Sums of squares for the gap of a 6-state chain with a matrix-product ground state

On an infinite chain with the states |0⟩, |1⟩, |2⟩, |3⟩, |4⟩, |5⟩, Ω has amplitudes ⋯A(s₁)A(s₂)⋯, where
A(0) = [[0,1,0], [0,0,−1], [0,0,0]]
A(1) = [[0,0,0], [1,0,0], [0,−2,0]]
A(2) = [[0,0,0], [0,0,0], [1,0,0]]
A(3) = [[2,0,0], [0,1,0], [0,0,2]]
A(4) = [[0,0,0], [1,0,0], [0,1,0]]
A(5) = [[0,2,0], [0,0,2], [0,0,0]]
In H = Σhᵢ, each h projects 2 adjacent sites on the kernel of their density matrix in Ω. Bound the bulk gap Δ.

All bounds are rounded outwards (lower ones down, upper ones up). The percentage width comes from the printed bounds, as does the percentage after “at least”, which is rounded down.

The entries of A(s₁)A(s₂) give the 2-site states that occur in Ω:
(1,1): |01⟩ + |04⟩ + 4|33⟩ + 2|51⟩ + 2|54⟩
(1,2): |03⟩ + 2|30⟩ + 4|35⟩ + 2|53⟩
(1,3): −|00⟩ + 2|05⟩ − 2|50⟩ + 4|55⟩
(2,1): −|02⟩ + 2|13⟩ + |31⟩ + |34⟩ + 2|43⟩ + 2|52⟩
(2,2): 2|01⟩ − |04⟩ + |10⟩ + 2|15⟩ + |33⟩ + |40⟩ + 2|45⟩ − 4|51⟩ + 2|54⟩
(2,3): −2|03⟩ − |30⟩ + 2|35⟩ + 4|53⟩
(3,1): −2|11⟩ − 2|14⟩ + 2|23⟩ + 2|32⟩ + |41⟩ + |44⟩
(3,2): −2|13⟩ + |20⟩ + 2|25⟩ − 4|31⟩ + 2|34⟩ + |43⟩
(3,3): 2|10⟩ − 4|15⟩ + 4|33⟩ − |40⟩ + 2|45⟩
They span 9 of 36 dimensions. Products of length 2 span all 3×3 matrices and 3 sites have exactly 9 zero-energy states. So on any longer stretch those differ only by their end indices, and Ω is the infinite chain's only one. The range of h, split into the parts P that it does not mix, is the orthogonal complement, spanned by these vectors:
P₁: |12⟩; |21⟩; |22⟩; |24⟩; |42⟩
P₂: |05⟩ + |50⟩; |05⟩ − |50⟩ − |55⟩; 2|00⟩ + |05⟩
P₃: |01⟩ + |04⟩ − |10⟩ + |45⟩ − |54⟩; |01⟩ + |04⟩ − |15⟩ − |33⟩ + |54⟩; |10⟩ − |33⟩ + |45⟩ + |51⟩ + |54⟩; |01⟩ − |04⟩ − |10⟩ − 2|40⟩; |01⟩ + |04⟩ + |10⟩ + |15⟩ − 2|40⟩ − |54⟩; |01⟩ − |04⟩ + |10⟩ + 2|40⟩ + |51⟩ − |54⟩
P₄: |02⟩ − |25⟩ + |34⟩; |13⟩ + |25⟩ − |52⟩; |13⟩ − |31⟩ − |34⟩; |20⟩ − |43⟩ + |52⟩; |02⟩ + |25⟩ − |34⟩ + |52⟩; |20⟩ − |25⟩ + |43⟩ − |52⟩
P₅: 2|03⟩ − 4|30⟩ + 2|35⟩ − |53⟩; 4|03⟩ − 2|30⟩ − |35⟩ + 2|53⟩
P₆: |11⟩ − |14⟩; |11⟩ + |23⟩; |11⟩ + |32⟩; |41⟩ − |44⟩; |11⟩ + |41⟩ + |44⟩

The transfer map E(X) = ΣA(s)XA(s)ᵀ is [[4,5,0], [2,1,5], [1,5,4]] on X₁₁,X₂₂,X₃₃, [[2,3], [−1,2]] on X₁₂,X₂₃ (likewise transposed) and 4 on X₁₃ (likewise transposed). From (x − 4)²(x − 9)(x² − 11)(x² − 4x + 7)² = 0 its top eigenvalue is λ = 9, with left eigenvector L = diag(3, 5, 5) and right R = diag(5, 5, 6). The next in modulus is 4, so the correlation length is 1.23.

One site has density matrix [[9,0,0,0,0,−6], [0,25,0,0,−5,0], [0,0,5,0,0,0], [0,0,0,41,0,0], [0,−5,0,0,10,0], [−6,0,0,0,0,36]]/126. A single mode Σₓe^(ikx)(Oₓ − ⟨O⟩)Ω is orthogonal to Ω, so Δ is at most its energy f/S, where f and S are the Fourier sums over all x of ⟨O₀†HOₓ⟩ and of the connected Cₓ = ⟨O₀†Oₓ⟩. Cₓ and S come from unrounded values. The 9 best distinct bounds from the |s⟩⟨t|, with k the best multiple of π/2 or π/3 for each O:
O | ⟨O⟩ | C₀, C₁, C₂ | f | k | S | Δ ≤
|1⟩⟨4| | −5/126 | 0.0778, −55/5292, 0.00969 | 0.08177 − 0.009793 cos k | π | 0.1243 | 0.737
|3⟩⟨1| | 0 | 25/126, 25/567, 55/5103 | 0.17655 + 0.023883 cos k | 0 | 505/1638 | 0.651
|3⟩⟨2| | 0 | 5/126, 10/567, 40/5103 | 0.01755 + 0.01022 cos k | 0 | 13/126 | 0.270
|3⟩⟨4| | 0 | 5/63, 10/567, 5/1458 | 0.0716 + 0.0110 cos k | 0 | 395/3276 | 0.686
|3⟩⟨5| | 0 | 2/7, 4/63, 106/3645 | 0.3067 + 0.004841 cos k | 0 | 0.4862 | 0.641
|5⟩⟨0| | −1/21 | 61/882, −11/735, 0.00847 | 0.05424 − 0.001325 cos k | π | 907/7350 | 0.451
|5⟩⟨1| | 0 | 25/126, −20/567, −80/5103 | 0.168 − 0.0862 cos k | π/3 | 165/854 | 0.647
|5⟩⟨3| | 0 | 41/126, 4/63, 106/3645 | 0.3155 − 0.03300 cos k | 0 | 0.5259 | 0.538
|5⟩⟨4| | 0 | 5/63, 10/567, 40/5103 | 0.0672 + 0.0167 cos k | 0 | 1/7 | 0.588
Optimizing a plane wave of one tensor B that replaces the A's on 1, 2 sites (45, 270 parameters, 0.3 s) gives Δ ≤ 0.152, 0.112 at k = 0.

Lower bounds. Let εₘ be the least nonzero level of m consecutive terms with open ends. Terms more than 1 apart commute, so their products are ≥ 0, and ‖h‖ ≤ 1. Squaring the block and adding its translates, as Knabe did, then gives Δ ≥ (mεₘ − 1)/(m − 1), which no length below makes positive. More flexibly, a semidefinite program makes Σᵢⱼhᵢhⱼ/(m − |i − j|) − γΣhᵢ/m + Y⊗1 − 1⊗Y ≥ 0 on the block, where Y acts on the excited states of m − 1 terms, within each class of strings that they connect. Over all translates Y cancels and only distant products are missing, so H² ≥ γH and Δ ≥ γ.
m | largest matrix | εₘ ≥ | unknowns in Y | γ | seconds
2 | 42 | 0.1242 | 71 | fails (≈ −0.65) | 0.1
3 | 224 | 0.1227 | 3092 | 0.0451 | 17

What mattered at m = 3. Each version of that inequality is limited by a worst block state (uncertified), whose products at distance 0, 1, … add up to about the best γ, in units of its energy. With Y = 0 it has 24, 52, 24% of its energy on successive terms, whereas Y forces equal shares.
version | % of its energy in the leading parts of h | products by distance | γ
Y = 0 | P₅: 58, P₃: 25, P₂: 17 | 1.000, −1.310, 0.058 | none
no products beyond distance 1 | P₅: 46, P₂: 31, P₃: 13, P₄: 10, the rest: <1 | 1.000, −1.257 | none
full | P₂: 38, P₅: 37, P₃: 21, P₄: 4, the rest: <1 | 1.0000, −1.0942, 0.1393 | 0.0451
The best trial state puts ≈0, 39, 28, 3, 30, ≈0% of its energy in P₁, P₂, P₃, P₄, P₅, P₆.

So 0.0451 ≤ Δ ≤ 0.112, a width of 60% of the upper bound. The level ε₃ exceeds Δ by at least 9.5%. A ring of 5 sites has gap 0.108 (uncertified).